Sturmian bounds for H₉⁸⁺ as an octagonal pyramid

Nuclei 1–8 (charge 1) are at height z = 0, 1.56 from the z axis, at azimuths 0°, 45°, …, 315°; nucleus 9 (charge 1) is at (0,0,1.2). They are held fixed. An electron in ℝ³, at distances r₁, …, r₉ from them, has H = −½Δ − 1/r₁ − … − 1/r₉ in atomic units. We enclose its ground energy E.

Bounds are rounded outwards (lower ones down, upper ones up), and the ratios Mv/v up for E's lower bound and down for its upper one. Gaps and percentages of −E come from the printed bounds.

The point group C₈v makes the sites within {1–8} equivalent. The table gives the distances Rᵢⱼ, the potential of the other charges Zⱼ, and ⟨H⟩ (rounded up) in each nucleus's own 1s orbital. Distances, overlaps and matrices are shown rounded, but used unrounded.
site | to 1–8 | to 9 | Σ Zⱼ/Rᵢⱼ | 1s energy
1 | 1.19 (×2), 2.21 (×2), 2.88 (×2), 3.12 | 1.97 | 4.10 | −4.19
9 | 1.97 (×8) | – | 4.06 | −4.32
Site 9 gives E ≤ −4.32, and merging all 9 units of charge gives E ≥ −40.5.

In the inner product of −½Δ + k²/2, k/rᵢ = Σₙ Pᵢₙ/n, where Pᵢₙ projects on the n² Sturmians of shell n about site i (hydrogen orbitals, all with exponent k). So H ≥ −k²/2 exactly when K = Σ ZᵢPᵢₙ/n is at most k (Birman–Schwinger). Past shell N, replacing 1/n by 1/(N+1) raises K and gives a lower bound on E, while replacing it by 0 gives an upper bound. As Σₙ Pᵢₙ = 1, either leaves a finite matrix.

For N = 1, K ≤ 4.5 + ½Σ ZᵢPᵢ₁, and that sum's nonzero eigenvalues are those of Mᵢⱼ = S(Rᵢⱼ)Zⱼ, with the overlap S(R) = (1+kR)e^(−kR). For a positive v, the top one lies between the least and greatest (Mv)ᵢ/vᵢ (Collatz–Wielandt). At k = 5.1, S(1.19) = 0.016 and the rest are under 0.0005. Here are M, with its columns summed over equivalent sites, and a v:
M | 1–8 | 9 | v | Mv/v
1 | 1.032 | <0.001 | 1 | 1.033
9 | 0.004 | 1 | 1 | 1.004
So K ≤ 4.5 + 1.033/2 ≤ 5.1, and E ≥ −13.005.
For the upper bound, K ≥ Σ ZᵢPᵢ₁. At k = 1.92, S(1.19) = 0.333, S(1.97) = 0.109, S(2.21) = 0.076, S(2.88) = 0.026 and S(3.12) = 0.017. Here are M, with its columns summed over equivalent sites, and a v:
M | 1–8 | 9 | v | Mv/v
1 | 1.886 | 0.109 | 2 | 1.940
9 | 0.874 | 1 | 1 | 2.747
So K reaches 1.940 ≥ 1.92, and E ≤ −1.8432.

More shells, with k tuned, give these bounds in interval arithmetic. Only functions invariant under C₈v are needed, as the ground state is positive.
N | functions | tail 9/(N+1) | lower | upper | gap/(−E) | time
1 | 2 | 9/2 | −12.6 | −1.8 | 207% | 30 ms
2 | 7 | 3 | −7.16 | −2.99 | 80% | 20 ms
3 | 16 | 9/4 | −5.69 | −4.02 | 32% | 20 ms
4 | 30 | 9/5 | −5.34 | −4.74 | 12% | 20 ms
6 | 77 | 9/7 | −5.237 | −5.167 | 1.3% | 30 ms
8 | 156 | 1 | −5.225 | −5.202 | 0.44% | 70 ms
12 | 452 | 9/13 | −5.2192 | −5.2134 | 0.11% | 0.4 s
16 | 988 | 9/17 | −5.2180 | −5.2153 | 0.052% | 2.1 s
20 | 1838 | 3/7 | −5.2176 | −5.2161 | 0.029% | 9.3 s
From N = 12 to 20 the gap falls like N^−2.6. The upper bound passes site 9's −4.32 by N = 4. An uncertified Ritz calculation in 423 Gaussians gives −5.2170.

A cut only misprices the weight beyond it. Here, uncertified, are the N = 20 trial state's weights ⟨Pᵢₙ⟩ in percent, the Gaussians' ⟨1/rᵢ⟩ = −∂E/∂Zᵢ, and the same derivative of the N = 2 lower bound.
site | n=1 | 2 | 3 | 4 | 5 | n>5 | ⟨1/rᵢ⟩ | at N=2
1 | 7.4 | 17.1 | 25.6 | 24.9 | 15.6 | 9.4 | 0.655 | 1.43
9 | 10.7 | 25.3 | 34.4 | 22.0 | 5.2 | 2.4 | 0.775 | 1.16
So ⟨−½Δ⟩ ≈ −5.217 + 8×0.655 + 0.775 ≈ 0.80. Cutting only some sites from 12 shells to 2 drops the lower bound from −5.220 to −6.801 for {1–8} (30% of −E) and −5.284 for {9} (1.2%).

Changing the charge of {1–8}, at N = 12:
charge | E
0.25 | [−1.5424, −1.5405]
0.5 | [−2.6994, −2.6974]
0.75 | [−3.9318, −3.9289]
1 | [−5.2192, −5.2134]
1.25 | [−6.552, −6.539]
1.5 | [−7.923, −7.900]
E is concave in it, with slope −8⟨1/r₁⟩. So the chords from 1 to 0.75 and 1.25 prove 0.64 ≤ ⟨1/r₁⟩ ≤ 0.670.